A lower bound from overlapping impurity models for a C₁₃H₁₁ anion with two hexagons in the Hubbard model

The neutral parent is C₁₃H₁₁, with the SMILES [CH2]c1ccc(C=C)c2ccccc12. Its 13 carbons, numbered in that order, have one π orbital each, and the 14 bonds are 1–2–…–7, 8–9–10–11–12–13, 2–13, 5–8 and 8–13. The Hamiltonian is H = −t Σ hᵢⱼ + U Σ nᵢ↑nᵢ↓, where hᵢⱼ = Σσ (c†ᵢσ cⱼσ + h.c.) hops along a bond. Here t = 1 and U = 2, so energies are in units of t.

We bound E₀, the lowest energy of this finite lattice model with 14 π electrons, by writing H as small impurity models plus free electrons.

Bounds are rounded outwards (lower ones down, upper ones up). Gaps and their percentages come from the printed numbers.

The Hückel levels are ±2.404, ±1.732, ±1.646, ±1 (twice), ±0.715 and 0, so 14 free electrons close a shell below a gap of 0.715. The best determinant found, which breaks spin symmetry with |n↑ − n↓| up to 0.35, gives −9.413 and a matrix-product state of bond dimension 320 gives E₀ ≤ −10.286. The difference, 0.873, serves as the correlation energy.

Let P be the spin-summed density matrix of free electrons at a temperature τ. For τ = 0.5, the best of seven tried for single atoms, the chemical potential is 0.22 and the occupations, each rounded from its full value, are 1.99, 1.96, 1.95, 1.84 (×2), 1.73, 1.22, 0.54, 0.35 (×2), 0.11, 0.09 and 0.03. In P, atom i is tied to just one other orbital, its bath fᵢ ∝ Σ Pᵢⱼcⱼ over j ≠ i. Since 2n↑n↓ = (n − 1)² + (n − 1), we take from H, for each atom, the two-orbital piece (nᵢ − 1)² − vΣσ(c†ᵢσfᵢσ + h.c.) + a(nᵢ − 1) + b(Σσ f†ᵢσfᵢσ − 1), with fᵢ normalized. What remains has no interaction, and the lowest energies of all the parts add up to a lower bound, although the fᵢ overlap. A piece's lowest energy is taken over all electron numbers. Below, fᵢ is row i of 100P, rounded and without its smallest entries; v, a and b are tuned; and the slack is the piece's mean in the trial state less its bound.

atom | fᵢ ∝ | v | a | b | energy ≥ | slack
1 | 58c₂ − 8c₄ − 8c₁₂ − 6c₈ − 5c₃ − 4c₁₃ + 3c₅ + 3c₆ + 3c₁₀ | 0.27 | −0.62 | −0.16 | −0.2719 | 0.076
2 | 58c₁ + 49c₃ + 44c₁₃ − 11c₅ − 6c₁₁ − 3c₄ + 3c₇ − 3c₉ − 3c₁₂ | 0.61 | −0.66 | −0.5 | −0.8229 | 0.053
3 | 59c₄ + 49c₂ − 12c₈ − 7c₆ − 6c₁₂ − 5c₁ + 4c₁₀ − 3c₅ | 0.48 | −0.57 | −0.33 | −0.5923 | 0.061
4 | 59c₃ + 51c₅ − 12c₁₃ − 10c₇ − 8c₁ − 6c₉ + 4c₁₁ − 3c₂ − 3c₆ | 0.48 | −0.51 | −0.32 | −0.5886 | 0.053
5 | 51c₄ + 48c₆ + 45c₈ − 11c₂ − 6c₁₀ − 5c₇ + 3c₁ − 3c₃ − 3c₉ − 3c₁₂ | 0.55 | −0.68 | −0.42 | −0.7200 | 0.062
6 | 66c₇ + 48c₅ − 7c₃ − 7c₉ − 5c₁₃ + 3c₁ − 3c₄ | 0.56 | −0.64 | −0.45 | −0.7362 | 0.046
7 | 66c₆ − 10c₄ − 8c₈ − 5c₅ + 3c₂ | 0.35 | −0.55 | −0.23 | −0.3780 | 0.046
8 | 52c₉ + 47c₁₃ + 45c₅ − 15c₁₁ − 12c₃ − 8c₇ − 6c₁ | 0.69 | −0.53 | −0.32 | −0.9752 | 0.051
9 | 58c₁₀ + 52c₈ − 16c₁₂ − 7c₆ − 6c₄ − 3c₂ − 3c₅ − 3c₁₁ | 0.47 | −0.56 | −0.35 | −0.5723 | 0.059
10 | 58c₉ + 56c₁₁ − 15c₁₃ − 6c₅ + 4c₃ + 3c₁ − 3c₁₂ | 0.51 | −0.56 | −0.4 | −0.6407 | 0.049
11 | 58c₁₂ + 56c₁₀ − 15c₈ − 6c₂ + 4c₄ − 3c₉ | 0.52 | −0.55 | −0.41 | −0.6574 | 0.048
12 | 58c₁₁ + 52c₁₃ − 16c₉ − 8c₁ − 6c₃ − 3c₂ − 3c₅ − 3c₁₀ | 0.46 | −0.54 | −0.35 | −0.5579 | 0.064
13 | 52c₁₂ + 47c₈ + 44c₂ − 15c₁₀ − 12c₄ − 5c₆ − 4c₁ | 0.52 | −0.55 | −0.4 | −0.6579 | 0.067

The 13 pieces add up to at least −8.1713. H's one-body matrix less theirs has eigenvalues e = −0.116, 0.439, 0.519, 0.713, 0.825, 0.826, 0.828, 0.830, 0.856, 0.983, 1.575, 1.655 and 2.227, and the remainder is Σ e(n − 1) over those orbitals, plus (U/2)(14 − 13) = 1. With 14 electrons Σ e(n − 1) is at least −4.093, so E₀ ≥ 1 − 4.093 − 8.1713 = −11.2643. The 13 pieces' slacks add up to 0.735, which is 75% of the 0.9783 between this and the upper bound. The pieces take so much hopping that the gap at the Fermi level shrinks from 0.715 to almost nothing in the remainder.

With P unrounded, τ sets how far the baths reach. A piece can also be a bond with its baths (orthogonalized to it and each other), any one-body terms and tuned shares of U. Each bound is found and verified in about 0.3 s for atoms and 1.2 s for bonds, and gaps are shares of the correlation energy.

τ | neighbours' share of Σ Pᵢⱼ², i ≠ j | E₀ ≥ from 13 atoms | gap | E₀ ≥ from 14 bonds | gap
0.1 | 85% | −11.398 | 127% | −10.723 | 50%
0.2 | 88% | −11.331 | 120% | −10.722 | 50%
0.3 | 91% | −11.265 | 112% | −10.713 | 49%
0.5 | 95% | −11.244 | 110% | −10.679 | 45%
0.7 | 97% | −11.312 | 118% | −10.679 | 45%
1 | 99% | −11.453 | 134% | −10.718 | 49%
2 | 99.9% | −11.682 | 160% | −10.825 | 62%

Without baths, the bounds and gaps are −14.995 (539%) for atoms, −13.412 (358%) for bonds, −11.914 (186%) for triples and −11.108 (94%) for connected sets of four. At best, −10.679 ≤ E₀ ≤ −10.286. At other U, the best of those temperatures give:

U | best determinant | E₀ ≤ | τ | E₀ ≥ from atoms | gap | τ | E₀ ≥ from bonds | gap
0.5 | −15.092 | −15.147 | 0.1 | −15.231 | 153% | 0.1 | −15.178 | 56%
1 | −13.195 | −13.416 | 0.1 | −13.731 | 143% | 0.1 | −13.530 | 52%
4 | −3.328 | −5.238 | 1 | −7.275 | 107% | 1 | −6.084 | 44%
8 | 3.519 | 1.704 | 2 | −1.307 | 166% | 2 | 0.261 | 80%